Electron capture from He⁺ (n = 2) into Na¹⁰⁺ (n = 8)

An electron in ℝ³ has H = −½Δ − 11/r_A − 2/r_B in atomic units, with A and B fixed R apart. In ξ = (r_A+r_B)/R and η = (r_B−r_A)/R, the level 8kπ of NaHe¹²⁺ has axial angular momentum m = 1, no node in ξ and 6 nodes in η, and 9lπ has one more in η (the names are those of the united atom). How close do their energies E come for 15 ≤ R ≤ 22?

Bounds are rounded outwards (lower ones down, upper ones up). Percentages and the tables' bounds on the gap come from the printed numbers.

A's n = 8 parabolic state with n₁ = 0, n₂ = 6 has E ≈ −121/128 − 2/R − 144/(11R²) − 9792/(121R³), and B's n = 2 state with n₂ = 0 has E ≈ −1/2 − 11/R + 33/(2R³). To order 1/R these uncertified curves meet at 9/(57/128) = 20.2, and with all their terms at 17.9. Their combinations have 6 + 0 = 6 or 7 nodes in η.

With E = −2p²/R², 2r_Ar_B(H−E) is the sum of X = −∂(ξ²−1)∂ + 1/(ξ²−1) + p²(ξ²−1) − 13Rξ on ξ > 1 and Y = −∂(1−η²)∂ + 1/(1−η²) + p²(1−η²) − 9Rη on |η| < 1. Both levels use X's lowest eigenvalue α, with Y's seventh or eighth β. Those never coincide, so 8kπ and 9lπ can't cross. As α + β grows with p and vanishes at a level, the level is above a trial energy exactly when α + β > 0 there. On Laguerre and Legendre series, X and Y are diagonal plus a sum of squares. Dropping the squares beyond a cut gives exact floors under α and β, and zeroing the coefficients beyond it gives ceilings.
At R = 17.8 and p = 13.33, 8kπ has α ≤ −195.8 and β ≤ 195.4, so α + β ≤ −0.4, and 9lπ has α ≥ −195.9 and β ≥ 196.1, so α + β ≥ 0.2. In Y, 177.7(1−η²) − 160.2η crests at η = −0.45 with the value 213.8, 18.4 above 8kπ's β ≈ 195.4, so the electron has to tunnel from B to A.

At 17.8, cuts at N Laguerre and L Legendre terms give:
N | L | 8kπ | 9lπ | apart by at least | time
2 | 15 | [−1.86, −1.11] | [−1.62, −1.03] | overlap | 20 ms
2 | 17 | [−1.48, −1.12] | [−1.20, −1.08] | overlap | 20 ms
3 | 19 | [−1.158, −1.123] | [−1.123, −1.113] | overlap | 20 ms
3 | 21 | [−1.1288, −1.1256] | [−1.1204, −1.1182] | 0.0052 | 20 ms
3 | 24 | [−1.12660, −1.12604] | [−1.11925, −1.11854] | 0.00679 | 20 ms
4 | 24 | [−1.12610, −1.12607] | [−1.11861, −1.11858] | 0.00746 | 20 ms

From 15 to 22 the two trade places. The last column has each one's probability (uncertified) of being on B's side of the crest in Y's potential.
R | 8kπ | 9lπ | gap ≤ | on B
15 | [−1.245, −1.244] | [−1.178, −1.177] | 0.068 | 0.90, 0.12
17 | [−1.154, −1.153] | [−1.136, −1.135] | 0.019 | 0.87, 0.13
17.5 | [−1.1352, −1.1351] | [−1.1255, −1.1254] | 0.0098 | 0.70, 0.29
17.8 | [−1.126079, −1.126078] | [−1.118591, −1.118590] | 0.00749 | 0.38, 0.62
18 | [−1.1215, −1.1214] | [−1.1130, −1.1129] | 0.0086 | 0.17, 0.83
18.5 | [−1.113, −1.112] | [−1.098, −1.097] | 0.016 | 0.02, 0.97
22 | [−1.075, −1.074] | [−1.002, −1.001] | 0.074 | <0.01, >0.99

A table says nothing between its rows, but the product RE falls as R grows, by the virial theorem. So on a stretch [x, y] the gap is at least (y × 9lπ's floor at y − x × 8kπ's ceiling at x)/y. For instance,
on [20.7, 22], (20.7×1.086 − 22×1.002)/22 ≥ 0.0198;
on [19.8, 20.7], (19.8×1.095 − 20.7×1.033)/20.7 ≥ 0.0143;
on [19.2, 19.8], (19.2×1.103 − 19.8×1.058)/19.8 ≥ 0.0115;
on [17.827, 17.881], (17.827×1.1253 − 17.881×1.1165)/17.881 ≥ 0.00540;
on [17.775, 17.827], (17.775×1.1267 − 17.827×1.1179)/17.827 ≥ 0.00551;
on [17.721, 17.775], (17.721×1.1282 − 17.775×1.1193)/17.775 ≥ 0.00547;
on [15.95, 16.57], (15.95×1.197 − 16.57×1.144)/16.57 ≥ 0.00821;
on [15, 15.95], (15×1.244 − 15.95×1.157)/15.95 ≥ 0.0129.
23 stretches prove a gap of at least 0.00500, 48 stretches (1.3 s) prove 0.00700, and 84 stretches (2.4 s) prove 0.00735. So the least gap is in [0.00735, 0.00749], which fixes it to 1.9%; its top end is 1.5% of He⁺'s n = 2 binding energy.

The slopes of the two series differ by 9/R² − 26.2/R³ − 292/R⁴ = 0.0209 at R = 17.8. With that, Landau–Zener theory (no bound) gives even odds of capture in one passage at the radial speed π(0.00749)²/(2 ln 2 × 0.0209) = 0.0061.